The mixture A₂₀B₆ in a three-dimensional trap, with Gaussian forces

20 bosons A of mass 1 and six bosons B of mass 3 move in ℝ³, each with p²/2m + ½mx² (ħ = ω = 1). A pair at distance r has V = 0.2 exp(−r²) for AA, V = −0.6 exp(−r²) for AB and V = 0.2 exp(−r²) for BB. E is the ground-state energy.

Bounds, including those on the pairs' levels, are rounded outwards (lower ones down, upper ones up). The gap and percentages come from the printed numbers.

The total mass is 20 + 18 = 38. Post's identity makes H − 3/2 a sum of pair terms ½wp² + ½kr² + V, with k = mm′/38 and w = (m + m′)²/(38mm′). Bazley's projection certifies their levels.
pair | number | k | w | √(wk) | first order | level ≥
AA | 190 | 1/38 | 2/19 | 0.05263 | 0.0789 + 0.0385 | 0.1065
AB | 120 | 3/38 | 8/57 | 0.10526 | 0.1579 − 0.1683 | −0.0909
BB | 15 | 9/38 | 2/19 | 0.15789 | 0.2368 + 0.0930 | 0.3221
So E ≥ 1.5 + 190 × 0.1065 − 120 × 0.0909 + 15 × 0.3221 = 15.6585.

The internal kinetic energy of A₂₀ and B₆ can be reshared, since any normalized mix of pᵢ − P/N, pⱼ − P′/N′ and two species' relative momentum is conjugate to r, with P and P′ their total momenta. A share s from N bosons of total mass M gives like pairs w = 4s/M, and n unlike pairs √w = Σ√(s(N − 1)²/Mn) + √((M + M′)²/38MM′n). A gives 0.119 (was 10/19) to AA and 0.881 (was 9/19) to AB; B gives 0.932 (was 10/19) to AB and 0.068 (was 9/19) to BB (0.58 s to optimize).
pair | w, rounded down | √(wk) | first order | level ≥
AA | 0.119 × 1/5 ≥ 0.023800 | 0.02503 | 0.0375 + 0.0734 | 0.0764
AB | [√(0.881 × 361/2400) + √(0.932 × 5/432) + √(19/21600)]² ≥ 0.24755 | 0.1398 | 0.2097 − 0.1301 | 0.0238
BB | 0.068 × 2/9 ≥ 0.015111 | 0.05982 | 0.0897 + 0.1427 | 0.2182
Now E ≥ 1.5 + 190 × 0.0764 + 120 × 0.0238 + 15 × 0.2182 = 22.1450.

From above take exp(−½Σar²), with a = 0.017 for AA, 0.15 for AB and 0.22 for BB. A pair has ⟨r²⟩ = (3/2)R and ⟨exp(−r²)⟩ = (1 + R)^(−3/2), where R is its resistance in a network of conductances a. Modes within A have stiffness 20 × 0.017 + 6 × 0.15 = 1.24 and within B have stiffness 20 × 0.15 + 6 × 0.22 = 4.32. Energies are rounded up.
pair | R | (3/4)a(1/m + 1/m′) | (3/4)kR | ⟨V⟩ | all such pairs
AA | 2/1.24 ≈ 1.613 | 0.0255 | 0.0319 | 0.0474 | 19.9120
AB | (19/20)/1.24 + (5/6)/4.32 + 1/18.00 ≈ 1.0146 | 0.1500 | 0.0601 | −0.2098 | 0.0360
BB | 2/4.32 ≈ 0.4630 | 0.1100 | 0.0823 | 0.1131 | 4.5810
With the centre of mass, E ≤ 26.0290.

So 22.1450 ≤ E ≤ 26.0290. The gap 3.8840 is 11% of the trial state's Σ|⟨V⟩| = 35.9, and resharing closed 63% of Post's. Gaussians of the unrounded widths overshoot the reshared levels by totals of 2.6537 for AA, 1.1392 for AB and 0.0252 for BB, leaving 0.0659 for the trial state's extra kinetic energy and rounding. Attraction wins, as E is below the free 39.

Changing only AB gives:
V for AB | A's share to AB | Post | reshared | upper
0.6 exp(−r²) | 0.43 | 57.922 | 57.955 | 61.556
−0.3 exp(−r²) | 0.79 | 32.854 | 35.321 | 37.426
−1.2 exp(−r²) | 0.948 | −27.158 | −11.323 | −3.793